Error bounds on the π population of O7 in triplet m-quinomethane

m-Quinomethane, C₇H₆O, is the planar ring C(O)–CH–C(CH₂)–CH–CH–CH, numbered 1 to 6 in that order, with O7 on C1 and C8 on C3. The ring atoms lie on a circle in the yz plane, with z pointing from its centre to C1 and numbers increasing from +z towards +y, and outside bonds are radial (120° angles within substituents). It has C1–C2 = 1.45, C2–C3 = 1.42, C3–C4 = 1.44, C4–C5 = 1.40, C5–C6 = 1.39, C6–C1 = 1.46, C1–O7 = 1.25, C3–C8 = 1.41 and C–H = 1.09 Å. Ĥ is the Coulomb Hamiltonian of 8 π electrons (48 more are frozen) in 8 orbitals: π₁² π₂² π₃² π₄¹ π₅¹ of Hartree–Fock (ROHF) in cc-pVDZ, and the 3 virtual π combinations closest to the STO-3G space. Its rounded integrals define a finite-basis problem, not the continuum one. Energies are in mEh, with totals counted from E(ROHF) = −343.374 Eh. The spin-averaged Fock levels are π₁ −548 (30% on C1), π₂ −461 (29% on O7), π₃ −386 (32% on C5), π₄ −162 (34% on C2), π₅ −119 (67% on C8), π₆ 244 (37% on C5), π₇ 281 (29% on C3) and π₈ 448. Percentages are uncertified weights of orbitals on atoms and, below, of vectors in excitations i → a of the ROHF determinant (only the largest are listed).

ψ is the lowest of 2352 ³A′ states (in Cs), and A is the π population of O7, the number of electrons in its atomic orbital. Operators are projected on these states. Atomic orbitals are the valence STO-3G functions, projected on the active orbitals and Löwdin-orthogonalized. Enclose ⟨A⟩ in ψ from the means E, a and standard deviations σ, Δ of Ĥ, A in trial states φ: configuration interaction with at most a given number of unpaired electrons, the seniority. A sharp floor under the second level may be used. Bounds are rounded outwards. Widths are taken from the printed bounds; other table entries, intermediate steps and diagnostics use unrounded values.

As an exception, ratios quoted in the text come from the printed numbers. Bounds on sin θ and the margin after ± are rounded up, and the worst-case cos θ down.

The one-electron matrix of A has the rounded eigenvalues 0 (×7), 1. Filling the unrounded ones from either end with 5 up spins and 3 down spins gives A₋ = 0 ≤ A ≤ A₊ = 2. Shell by shell, ROHF gives 2×0.2517 (π₁) + 2×0.2868 (π₂) + 2×0.0149 (π₃) + 0.2329 (π₄) + 0.0002 (π₅) ≈ 1.340. The determinant's Δ² = 0.258² (π₂ → π₄) + 2×0.175² (π₂ → π₇) + 0.242² (π₁ → π₄) + 2×0.164² (π₁ → π₇) + 2×0.136² (π₂ → π₆) + 2×0.128² (π₁ → π₆) + … ≈ 0.644², and its σ² = 254² is 9.2% π₂ → π₇, 5.6% π₃² → π₆² and 5.1% π₃ → π₆. The second ³A′ level (58% π₃ → π₄), rounded down, is β = 30. A verified Cholesky factorization of Ĥ − β plus a rank-one term proves that only ψ lies below it (this step needs the whole matrix, and is not timed below).

Write ψ = φ cos θ + χ sin θ, with χ ⊥ φ. Any admixture of levels above β adds to the spread of φ's energy, so (Temple, Eckart) tan θ ≤ σ/(β − E), which for seniority 6 is 37.97/(30 + 95.6): at worst, sin θ = 0.2894 and cos θ = 0.9572. If B ⪰ 0 has mean b in φ, Cauchy–Schwarz gives ⟨B⟩ ≥ ⟨ψ|B|φ⟩²/b ≥ (b cos θ − Δ sin θ)²/b for a positive bracket (Weinhold). Here a = 1.239 and Δ = 0.5274. For B = A the bracket is 1.239×0.9572 − 0.5274×0.2894 = 1.033, so ⟨A⟩ ≥ 1.033²/1.239 ≈ 0.86. For B = 2 − A the bracket is 0.761×0.9572 − 0.5274×0.2894 = 0.576, so ⟨A⟩ ≤ 2 − 0.576²/0.761 ≈ 1.57. Without Δ, the bound a ± (A₊ − A₋) sin θ = 1.239 ± 0.579 is 1.6 times as wide.

The same steps for each trial state, with the milliseconds taken to find it, give:
φ | dimension | ms | E | σ | a | Δ | sin θ ≤ | lower | upper
ROHF | 1 | <0.1 | 0.0 | 254 | 1.340 | 0.644 | 0.994 | A₋ | A₊
seniority 2 | 560 | 19 | −20.7 | 231 | 1.333 | 0.626 | 0.977 | A₋ | A₊
seniority 4 | 1820 | 830 | −75.2 | 157 | 1.260 | 0.556 | 0.831 | 0.04 | A₊
seniority 6 | 2324 | 2500 | −95.6 | 38.0 | 1.239 | 0.527 | 0.290 | 0.86 | 1.57

The width at seniority 6 is 6.9 times 0.103, the distance from ROHF's 1.340 to the uncertified true 1.237.

Diagonalization (uncertified) gives E₀ = −96.43 and ⟨A⟩ = 1.2373, and locates the slack. For some of the trial states, the table compares the bound on sin θ that an exact E₀ would allow with the true value, and then shows what the error χ is made of and how much it changes ⟨A⟩:
φ | E − E₀ | Eckart's √((E − E₀)/(β − E₀)) | true sin θ | χ | unsigned cosine of χ and (A − a)φ | linear term, sin 2θ ⟨χ, Aφ⟩ | ⟨A⟩ − a
seniority 6 | 0.82 | 0.081 | 0.023 | 92% triples | 0.061 | −0.0015 | −0.0016

At seniority 6, the bound on sin θ is 13 times the truth: it allows for an error only 126 above E₀, while the root-mean-square excitation is 1640. For seniority 6, (A − a)φ is 86% singles and χ mainly triples, and taking the two as parallel overstates the linear term 16-fold.

With seniority 6's sin θ ≤ 0.290, the same quantity at some other places is bounded too:
place | range | ROHF | a | Δ | lower | upper
C1 | [0, 2] | 0.83 | 0.88 | 0.619 | 0.50 | 1.30
C2 | [0, 2] | 0.94 | 0.96 | 0.524 | 0.60 | 1.32
C3 | [0, 2] | 0.98 | 0.98 | 0.617 | 0.58 | 1.38
C4 | [0, 2] | 0.95 | 0.97 | 0.539 | 0.61 | 1.34
C5 | [0, 2] | 0.98 | 0.99 | 0.600 | 0.60 | 1.38
C6 | [0, 2] | 0.99 | 0.98 | 0.556 | 0.61 | 1.35
C8 | [0, 2] | 0.99 | 1.01 | 0.433 | 0.69 | 1.32